Casimir bounds for spins 3/2 on a square antiprism

All 8 sites have spin s = 3/2. H = Σ J Sᵢ·Sⱼ over 16 bonds:
J = 1 on 1–2, 1–4, 1–5, 1–6, 2–3, 2–6, 2–7, 3–4, 3–7, 3–8, 4–5, 4–8, 5–6, 5–8, 6–7, 7–8
Bound E₀, the lowest of its 65,536 energies, by splitting H into solvable pieces.

Bounds are rounded outwards (lower ones down, upper ones up). Gaps, the slack and its shares come from the printed numbers.

If H is a sum of pieces, E₀ is at least the sum of their lowest eigenvalues. S(A) sums the spins on the sites A, so S(A)² = Σ s(s+1) + 2Σ Sᵢ·Sⱼ. Two such spins of sizes a and b, coupled to c (written a ⊗ b → c), have S(A)·S(B) = [c(c+1) − a(a+1) − b(b+1)]/2. Images are under the 16 symmetries generated by (1 2)(3 4)(5 7), (1 4 3 2)(5 8 7 6) and (1 5 4 8 3 7 2 6).

Minimizing each bond, E₀ ≥ −16×(3/2)×(3/2 + 1) = −60. That would need S₁·S(2,4,5,6) = −4×3.75 = −15, below its minimum −10.5.

A star is a site with some of its neighbours. A linear program shares the couplings among stars:
  0.5 S₁·S(2,4,5,6) ≥ −0.5×(3/2)×(6 + 1) = −5.25 [8 images]
Pairs in several pieces get their full J: 2×0.5 = 1 on 1–2, 1–5 (and pairs equivalent by symmetry). So E₀ ≥ −8×5.25 = −42. No weights do better: ⟨Sᵢ·Sⱼ⟩ = −3 on 1–2, 1–4, 2–3, 3–4, 5–6, 5–8, 6–7, 7–8; −2.25 on 1–5, 1–6, 2–6, 2–7, 3–7, 3–8, 4–5, 4–8 obeys all such inequalities at this energy. But it makes S(1,2,6)² = 11.25 + 2×(−3 − 2×2.25) = −3.75, below its minimum 0.75.

Adding triangles:
  0.25 S₁·S(2,4) ≥ −0.25×(3/2)×(3 + 1) = −1.5 [8 images]
  0.25 S(1,2,6)² ≥ 0.25×(1/2)×(3/2) = 0.1875 [8 images]
Pairs in several pieces get their full J: 0.5 + 2×0.25 = 1 on 1–2; 2×0.5 = 1 on 1–5 (and pairs equivalent by symmetry). Subtract the squares' s(s+1) terms, 6×3.75 = 22.5. So E₀ ≥ −8×1.5 + 8×0.1875 − 22.5 = −33. Bicliques such as S(1,3)·S(2,4) gain nothing.

S(A)², S(B)² and S(A)·S(B) commute, so mixed pieces are solvable too, bonded or not:
  (5/16) S₁·S(2,4,5,6) + (15/256) S(2,4,5,6)² is least at 3/2 ⊗ 4 → 5/2: (5/16)×(−15/2) + (15/256)×20 = −75/64 [8 images]
  −(15/128) S₁·S(3,7,8) + (9/256) S(3,7,8)² is least at 3/2 ⊗ 5/2 → 4: −(15/128)×(15/4) + (9/256)×(35/4) = −135/1024 [8 images]
  (3/32) S₁·S(2,4) ≥ −(3/32)×(3/2)×(3 + 1) = −9/16 [8 images]
Pairs in several pieces get their full J: 2×5/16 + 15/128 + 2×3/32 + 9/128 = 1 on 1–2; 2×15/128 − 2×15/128 = 0 on 1–3, 1–7; 2×5/16 + 2×15/128 + 2×9/128 = 1 on 1–5 (and pairs equivalent by symmetry). Subtract the squares' s(s+1) terms, (87/32)×(15/4) = 1305/128. So E₀ ≥ −8×75/64 − 8×135/1024 − 8×9/16 − 1305/128 = −201/8.

Any state's mean energy bounds E₀ from above. A collinear state with 2, 4, 5, 7 down frustrates 1–6, 2–7, 3–8, 4–5 and gives −12×2.25 + 4×2.25 = −18. In a coupled state Sᵢ acts as gᵢS(A) (projection theorem), with g = 1 at first. Joining A to B adds the energy K times the product S(A)·S(B), where K = Σ J gᵢgⱼ over the bonds between them:
  Align S(1,3) to 3: g = 1/2.
  Align S(2,4) to 3: g = 1/2.
  Align S(5,7) to 3: g = 1/2.
  Align S(6,8) to 3: g = 1/2.
  S(1,3) with S(2,4), 3 ⊗ 3 → 0: product (0 − 12 − 12)/2 = −12, K = 4×1×(1/2)×(1/2) = 1, energy −12.
  S(5,7) with S(6,8), 3 ⊗ 3 → 0: product (0 − 12 − 12)/2 = −12, K = 4×1×(1/2)×(1/2) = 1, energy −12.
So E₀ ≤ −2×12 = −24, with S = 0.

method | certified E₀ | relative gap to −24.478
16 bonds | ≥ −60.000 | 145%
+ 88 stars | ≥ −42.000 | 72%
+ 8 triangles | ≥ −33.000 | 35%
+ 10 bicliques | ≥ −33.000 | 35%
24 pieces as above | ≥ −25.125 | 2.6%
SDP, ⟨O†O⟩ ≥ 0 for O linear in the spins (4 moments, <0.1 s) | ≥ −30.001 | 23%
SDP, O quadratic (42 moments, <0.1 s) | ≥ −24.721 | 0.99%
collinear | ≤ −18.000 | 26%
coupled | ≤ −24.000 | 2.0%
matrix-product state (44 multiplets kept, S = 0, 0.4 s) | ≤ −24.478 | 0

Uncertified ⟨Sᵢ·Sⱼ⟩, averaged over images, in the matrix-product state (coupled state in brackets): −2.91 (−3.00) on 1–2, −0.15 (0.00) on 1–5. The last split's slack, −24.478 + 25.125 = 0.647, divides among its pieces by how far their means in that state (from unrounded correlations) exceed their minima:
piece | mean | minimum | share with images
0.3125 S₁·S(2,4,5,6) + (15/256) S(2,4,5,6)² | −1.1315 | −75/64 | 50%
−(15/128) S₁·S(3,7,8) + (9/256) S(3,7,8)² | −0.1076 | −135/1024 | 30%
(3/32) S₁·S(2,4) | −0.5462 | −0.5625 | 20%